Stark shift of 2-methyleneoxetane at 150 kV/cm

Treat 2-methyleneoxetane (SMILES C=C1CCO1) as a rigid rotor with principal axes a, b and c, ignoring nuclear spin. Its calculated dipole (B3LYP/def2-SVPD) is 1.38 D along the a axis and 1.77 D along the b axis. With no angular momentum about the field, a state is a function of the field's direction n = (x, y, z) in the frame (a, b, c). In GHz, with its rounded rotational constants, a coupling of 0.5034 per D·kV/cm and L = −i n×∇ on the unit sphere,

H = 11.9 L_x² + 4.95 L_y² + 3.66 L_z² − 104x − 134y.

Bound its lowest eigenvalue E, and how well 150 kV/cm orients the dipole. All claims are about this model, not about experiment.

Bounds, including derived ones and any figure marked "at least", are rounded outwards (lower ones down, upper ones up), and the field term's minimum is rounded down. Gaps and percentages come from the printed bounds.

The field term alone gives E ≥ −169.624. To use the kinetic energy, take Barta's bound E ≥ min Hψ/ψ with ψ = exp(k·n). The linear part of this local energy is (8.61k_x − 104)x + (15.56k_y − 134)y, when k_z = 0, and the rest is −11.9(n×k)_x² − 4.95(n×k)_y² − 3.66(n×k)_z². Cancelling the linear part, with k ≈ (12.1, 8.61, 0), proves E ≥ −1605, worse than before. The better choice k = (2, 2.2, 0) has

Hψ/ψ ≈ −86.78x − 99.768y − 17.714x² + 32.208xy − 14.64y² − 77.396z².

Add 77.4(x² + y² + z² − 1), which is zero, and complete the squares:

59.69(x + 0.2698y − 0.727)² + 58.41(y − 0.6535)² + 0.004z² − 133.894.

Done in exact fractions, this gives E ≥ −133.90.

From above, k = (2.5, 2.7, 0) has |⟨n⟩| = coth 2|k| − 1/(2|k|) = 0.8641192, with |k| = 3.679674, and energy (0.8641192/3.679674)(4.305·2.5² + 7.78·2.7² − 104·2.5 − 134·2.7). Hence E ≤ −126.38.

For a convergent ladder, keep the spherical harmonics up to J, and within the rest replace the field term by its minimum, about −169.624. That lowers H and leaves only shell J + 1 coupled; higher shells lie above 3.66(J + 2)(J + 3) − 169.624. At J = 0 the coupled levels solve E = −104²/[3(−161.0 − E)] − 134²/[3(−154.1 − E)], the rest of shell 1 lies at −152.8, and the bound is the least of all these.

J | lower | Ritz (upper) | gap/|E| | time
0 | −204 | 0 | 161% | 4 ms
1 | −186 | −91 | 75% | 5 ms
2 | −162 | −117 | 35% | 6 ms
3 | −138 | −125 | 10% | 6 ms
4 | −127.69 | −126.74 | 0.75% | 7 ms
5 | −127.052 | −126.990 | 0.049% | 7 ms
6 | −127.0180 | −127.0145 | 0.0028% | 10 ms
7 | −127.01640 | −127.01625 | 0.00012% | 10 ms
8 | −127.01634 | −127.01633 | 7.9×10⁻⁶% | 20 ms

So the exponentials miss E by 5.4% from below and 0.50% from above, and the ladder passes them at J = 4 and J = 4. Second-order perturbation theory, −(104²/8.61 + 134²/15.56)/3 = −803, is too low by at least 670. Harmonic libration about the field, with quanta 35.24 and 56.13, gives half their sum less 169.624, or −123.9, too high by at least 3.1. Taken alone, the dipole along a gives [−76.304, −76.303] and the dipole along b gives [−93.275, −93.274]; their sum is too low by at least 42.

E is concave in the field, and its slope against the relative field is −√(104² + 134²)⟨cos⟩, for the angle between dipole and field. At 148.5 and 151.5 kV/cm it is at least −125.5499 and −128.484, against at most −127.0163 midway. So (−125.5499 + 127.0163)/0.01 ≤ √(104² + 134²)⟨cos⟩ ≤ (−127.0163 + 128.484)/0.01, and for 2-methyleneoxetane ⟨cos⟩ lies in [0.86450, 0.86528]. The last Ritz state has ⟨n⟩ = (0.576, 0.648, 0), uncertified, for a dipole along (0.613, 0.79, 0). The next eigenvalue of this H, 8.61 above E without a field, lies in [−90.44266, −90.44252] by the last row's matrices, which is 36.5736 to 36.5739 above it.

Gaps and ratios use the printed bounds unless stated. Intermediate decimals and uncertified values are each rounded from full precision. The comparisons with E use the table's best bounds, which are tighter than the worked exponentials'.